The vertical singlet–triplet gap of CH₂CHCHCHCHCHCHNH, by partitioning

C₇H₉N is the planar all-trans zigzag CH₂–CH–CH–CH–CH–CH–CH–NH, numbered 1 to 8 in that order. Its chain bonds lie in the yz plane at ±30° to +y, with the even atoms towards +z, and all its angles are 120°, with the zigzag continued by the H on N8. It has C1–C2 = 1.35, C2–C3 = 1.45, C3–C4 = 1.36, C4–C5 = 1.45, C5–C6 = 1.36, C6–C7 = 1.46, C7–N8 = 1.28, C–H = 1.09 and N–H = 1.01 Å. Ĥ is the Coulomb Hamiltonian of 8 π electrons (50 more are frozen) in 8 orbitals: π₁² π₂² π₃² π₄² of Hartree–Fock (RHF) in cc-pVDZ, and the 4 virtual π combinations closest to the STO-3G space. Its rounded integrals define a finite-basis problem, not the continuum one. Energies are in mEh, with totals counted from E(RHF) = −324.718 Eh. The Fock levels are π₁ −488 (19% each on C6 and C7), π₂ −451 (20% each on C3 and N8), π₃ −381, π₄ −286 (21% on C6), π₅ 145 (19% on C3), π₆ 257, π₇ 355 and π₈ 417. Percentages are uncertified weights of orbitals on atoms and, below, of vectors in excitations i → a of the RHF determinant (only the largest are listed). The active orbitals are then relaxed to minimize the mean energy of the two states below (CASSCF), and keep their names.

Bound G = E(triplet) − E(singlet) between the lowest states of each spin in these orbitals (labels in Cs), from growing sets of perturbatively selected configurations. Bounds are rounded outwards. Widths are taken from the printed bounds; other table entries, intermediate steps and diagnostics use unrounded values.

As an exception, the bounds on G come from the printed bounds on the two energies. The Ritz bound U is rounded up.

Each set starts from the heaviest configuration in its spin's lowest state, as found by an untimed diagonalization. The kept configurations give a Ritz bound U, with residual r. Replacing Ĥ's block among the others by anything smaller gives a lower bound, as a small Schur complement. Two choices are a flat floor q, and a scaled diagonal U + κ(D − U), with D each configuration's mean energy. The best q and κ are found from that whole block, and proved by Cholesky factorizations. For small r, the scaled bound is usually about U − e₂/κ, where e₂ = Σr²/(D − U) is the second-order correction.

The singlet (1764 ¹A′ states) starts from RHF's occupations. Its largest second-order terms are 7.15 (π₄² → π₅²), 6.70 (π₃ π₄ → π₅ π₆) and 4.76 (π₁ π₄ → π₅ π₈). With a residual norm of 268.67 and q = 79, the flat bound is 41.45 − √(37.55² + 268.67²) ≈ −229.9.
kept | ms | U | ‖r‖ | q | flat bound | e₂ | κ | scaled bound | state that limits κ
1 | 1200 | 3.9 | 269 | 79 | −229.9 | 84.7 | 0.12 | −216.5 | 29% π₄² → π₅²
7 | 1100 | −23.0 | 256 | 132 | −221.5 | 68.1 | 0.20 | −206.2 | 12% π₃ π₄ → π₅²
29 | 1100 | −62.8 | 199 | 151 | −198.5 | 35.0 | 0.27 | −171.4 | 14% π₃ π₄ → π₅²
107 | 1100 | −96.1 | 131 | 168 | −194.9 | 11.6 | 0.38 | −134.4 | 4.1% π₂ π₄² → π₅² π₆
312 | 1100 | −106.7 | 80.3 | 333 | −143.8 | 3.68 | 0.43 | −117.3 | 3.5% π₁ π₃² → π₅² π₆
795 | 2200 | −110.8 | 37.3 | 379 | −114.8 | 0.727 | 0.50 | −112.6 | 4.0% π₁ π₃² → π₅² π₆
With 312 kept, the scaled bound is 5.6 under the uncertified −111.712, and the flat one 32. Plain U − e₂ is no bound: with 1 kept it gives −80.8, above that −111.712.

The triplet (2352 ³A′ states) starts from π₄ → π₅. Left outside is a state that is 40% π₃ → π₅, too low for a useful κ. With a residual norm of 260.83 and q = 38, the flat bound is 83.91 − √(45.91² + 260.83²) ≈ −181.0.
kept | ms | U | ‖r‖ | q | flat bound | e₂ | κ | scaled bound | state that limits κ
1 | 1300 | 129.9 | 261 | 38 | −181.0 | – | – | – | 40% π₃ → π₅
7 | 2300 | 101.8 | 257 | 104 | −159.4 | – | – | – | 36% π₁ → π₅
33 | 2700 | 53.0 | 223 | 141 | −160.7 | 50.8 | 0.17 | −120.4 | 26% π₁ → π₅
133 | 2500 | 14.3 | 161 | 195 | −118.4 | 21.9 | 0.31 | −62.8 | 16% π₁ → π₅
399 | 2600 | −6.2 | 109 | 284 | −75.0 | 8.07 | 0.44 | −29.8 | 2.9% π₁ π₂ π₃ π₄ → π₅² π₆ π₈
1059 | 4800 | −14.6 | 62.5 | 310 | −38.7 | 2.28 | 0.54 | −19.7 | 1.9% π₂ π₃ π₄² → π₅² π₇ π₈
With 399 kept, the scaled bound is 12 under the uncertified −17.537, and the flat one 57. Plain U − e₂ is no bound: with 33 kept it gives 2.2, above that −17.537. Ignoring the signs outside the kept 399, as Gershgorin's discs do, would cut κ from 0.44 to −1.60.

Row by row, with the better lower bound, G lies in [−184.9, 346.4], [−136.4, 308.0], [−57.6, 224.4], [33.3, 148.7], [76.9, 111.1] and [91.1, 98.0]. The last is [2.47, 2.67] eV, with a width of 7.3% of the uncertified |G| = 94.18 mEh. In this space the singlet is lower, as row 4 is the first to show.

Varying C2–C3, with new orbitals and about 45% kept:
C2–C3 | singlet | energy | triplet | energy | G
1.30 Å | ¹A′, 80% RHF's occupations | [−88.6, −87.3] | ³A′, 70% π₄ → π₅ | [−10.0, −6.1] | [77.3, 82.5]
1.45 Å | ¹A′, 82% RHF's occupations | [−112.6, −110.8] | ³A′, 69% π₄ → π₅ | [−19.7, −14.6] | [91.1, 98.0]
1.60 Å | ¹A′, 82% RHF's occupations | [−103.3, −101.5] | ³A′, 68% π₄ → π₅ | [−2.7, 2.9] | [98.8, 106.2]
1.70 Å | ¹A′, 82% RHF's occupations | [−88.1, −86.3] | ³A′, 67% π₄ → π₅ | [14.9, 20.3] | [101.2, 108.4]

So G rises at each step up to 1.60 Å.